Moment hierarchy for the spin-1/2 XXZ model on a bond-depleted simple cubic lattice, J = (1, 1, 0.8), Δ = 2

Spins 1/2 with Pauli matrices X, Y, Z sit on an infinite simple cubic lattice with 1/6 of its bonds removed. Its 3D cell has four sites (A, B1, B2, C), and C(−1,0,0) is C shifted by (−1,0,0) cells. Each cell's ten bonds form three symmetry classes:
class 1, J₁ = 1: A–C, A–C(−1,0,0), A–C(0,−1,0), A–C(−1,−1,0) (making sheets)
class 2, J₂ = 1: B1–B2, B1–B2(1,0,0), B1–B2(0,1,0), B1–B2(1,1,0) (making sheets)
class 3, J₃ = 0.8: A–B1, A–B2(0,0,−1) (making three-site paths)
H = Σ J (XᵢXⱼ + YᵢYⱼ + Δ ZᵢZⱼ) counts each bond once, with Δ = 2. Bound the ground-state energy per site, e.

Bounds and proved ranges are rounded outwards (lower ends down, upper ends up), and a tiny safety margin can shift even round values. Gaps and percentages come from the printed numbers.

Let t₁, t₂, t₃ be the means of ⟨XX + YY⟩ over each class and z₁, z₂, z₃ those of ⟨ZZ⟩ over each class. Then e = t₁ + t₂ + 0.4 t₃ + 2z₁ + 2z₂ + 0.8 z₃. Averaged over spin rotations about z, a bond has ⟨XX⟩ = ⟨YY⟩ = t/2. One bond splits into blocks with ZZ = −1 and 1, with levels −4, 0, 2 in classes 1 and 2; −3.2, 0, 1.6 in class 3. Term by term, e ≥ −2 × 4 − (1/2) × 3.2 = −9.6000.

Any state bounds e from above. These repeat a unit along the given cell vectors, perhaps with commuting or disjoint gates on top, so that interval arithmetic can evaluate them on the infinite lattice.
optimized unit | repeated by | e ≤
eight unentangled spins | (1,1,2) (1,0,0) (0,1,0) | −4.8 + 10⁻⁶
eight spins with 20 commuting gates exp(−iθSᶻSᶻ), one a bond, in local axes | (1,1,2) (1,0,0) (0,1,0) | −5.0886
one 16-site cluster | (1,1,2) (1,0,0) (0,2,0) | −4.9206
one 16-site cluster joined by four 4-site gates | (1,1,2) (1,0,0) (0,2,0) | −5.0238

The matrix ⟨P†Q⟩ over any list of operators is positive semidefinite in every state. A ground state averaged over symmetries keeps its energy, so entries can be equated under translations and 16 point operations, and many vanish or coincide by spin symmetries and time reversal. Optimizing over the remaining entries, or moments, is a semidefinite program, whose dual certificate is verified in interval arithmetic. Lists are centred on A, B1 and C, with 1 included, and reach is the sum of an operator's sites' distances from the centre, in bonds. For example, with A, C, B1, C(−1,0,0) as sites 0 to 3, the matrix's real part includes
P \ Q | X₀ | X₁ | X₂ | iZ₀Y₂ | iZ₀Y₃
X₀ | 1 | (1/2)t₁ | (1/2)t₃ | (1/2)t₃ | (1/2)t₁
X₁ | (1/2)t₁ | 1 | ⟨X₁X₂⟩ | 0 | 0
X₂ | (1/2)t₃ | ⟨X₁X₂⟩ | 1 | −z₃ | 0
iZ₀Y₂ | (1/2)t₃ | 0 | −z₃ | 1 | ⟨X₁X₂⟩
iZ₀Y₃ | (1/2)t₁ | 0 | 0 | ⟨X₁X₂⟩ | 1

rung | operators added (how many at each centre) | moments | e ≥ | relative gap to −5.0886 | seconds
1 | X, Y, Z to reach 1 (21+18+15); H's own bond strings to reach 1 (18+15+12) | 24 | −5.4145 | 6.4% | <0.1
2 | X, Y, Z to reach 2 (69+69+63) | 90 | −5.4145 | 6.4% | <0.1
3 | other Pauli strings on bonds to reach 1 (36+30+24) | 90 | −5.1864 | 1.9% | 0.1
4 | products of spins two steps apart to reach 2 (279+243+198) | 739 | −5.1479 | 1.2% | 0.7
5 | three-spin products to reach 2 (405+270+162) | 739 | −5.1260 | 0.73% | 0.8
6 | H's own bond strings to reach 3 (78+78+72); other Pauli strings on bonds to reach 3 (156+156+144); three-spin products to reach 4 (1053+945+810) | 4298 | −5.1044 | 0.31% | 32
Three-spin products live on connected triples.

Starting from rung 5's −5.1260, each group of operators is either dropped or extended by one shell, and the extensions' gains were used to choose rung 6:
operators | e ≥ if dropped | next reach (how many) | moments | e ≥ if extended
X, Y, Z | −5.1260 | 3 (177+180+153) | 2225 | −5.1220
H's own bond strings | −5.1260 | 3 (78+78+72) | 1554 | −5.1204
other Pauli strings on bonds | −5.1260 | 3 (156+156+144) | 1683 | −5.1129
products of spins two steps apart | −5.1611 | not run | – | –
three-spin products | −5.1479 | 3 (945+837+702) | 2432 | −5.1048
Dropping products of spins two steps apart costs most, 0.0351 or 94% of that rung's gap. Of the extensions that were run, that of three-spin products gains most, 0.0212 or 57% of that rung's gap. Adding other Pauli strings on bonds gained 0.2281 at first, but none of that is lost by dropping them now.

Rung 6 raises the −9.6000 found by hand to −5.1044, with a separate certificate that isn't printed. So −5.1044 ≤ e ≤ −5.0886, which is 0.2886 to 0.3044 below the unentangled state's −4.8. Quantum Monte Carlo on 1024 sites at temperature 1/10 gives an uncertified −5.0979 ± 0.0008. Minimizing and maximizing a mean under rung 5 and e ≤ −5.0886 bounds it too.
symmetry-averaged mean | rung 6, uncertified | best trial state | proved range
t₁ | −0.273 | −0.245 | −0.458 to −0.151
t₂ | −0.275 | −0.245 | −0.465 to −0.155
t₃ | −0.183 | −0.168 | not run
z₁ | −0.937 | −0.946 | not run
z₂ | −0.936 | −0.946 | not run
z₃ | −0.921 | −0.935 | −0.962 to −0.823
XX on A–B2 (2 steps) | 0.010 | not run | −0.023 to 0.056
XX on A–A(1,0,0) (2 steps) | 0.022 | not run | −0.015 to 0.083
XX on A–B1(1,0,0) (3 steps) | −0.012 | not run | −0.128 to 0.097
XX on A–A(0,0,1) (3 steps) | −0.012 | not run | not run
XX on A–C(0,0,1) (4 steps) | 0.023 | not run | not run

At other values of Δ, rung 5 and a state with commuting gates, its repeating unit and angles chosen afresh for each row, give these bounds, beside some of the rung's uncertified means:
Δ | e ≥ | e ≤ | relative gap | z₁ | z₂ | z₃ | XX on A–B2
0.5 | −2.8623 | −2.7113 | 5.6% | −0.23 | −0.24 | −0.13 | 0.43
1 | −3.1995 | −2.9248 | 9.4% | −0.46 | −0.46 | −0.35 | 0.27
1.5 | −4.0572 | −3.9747 | 2.1% | −0.85 | −0.85 | −0.81 | 0.05
2.5 | −6.2551 | −6.2339 | 0.34% | −0.96 | −0.96 | −0.95 | 0.01
3 | −7.4100 | −7.3963 | 0.19% | −0.97 | −0.97 | −0.96 | 0.004
4 | −9.7554 | −9.7483 | 0.073% | −0.98 | −0.98 | −0.98 | 0.002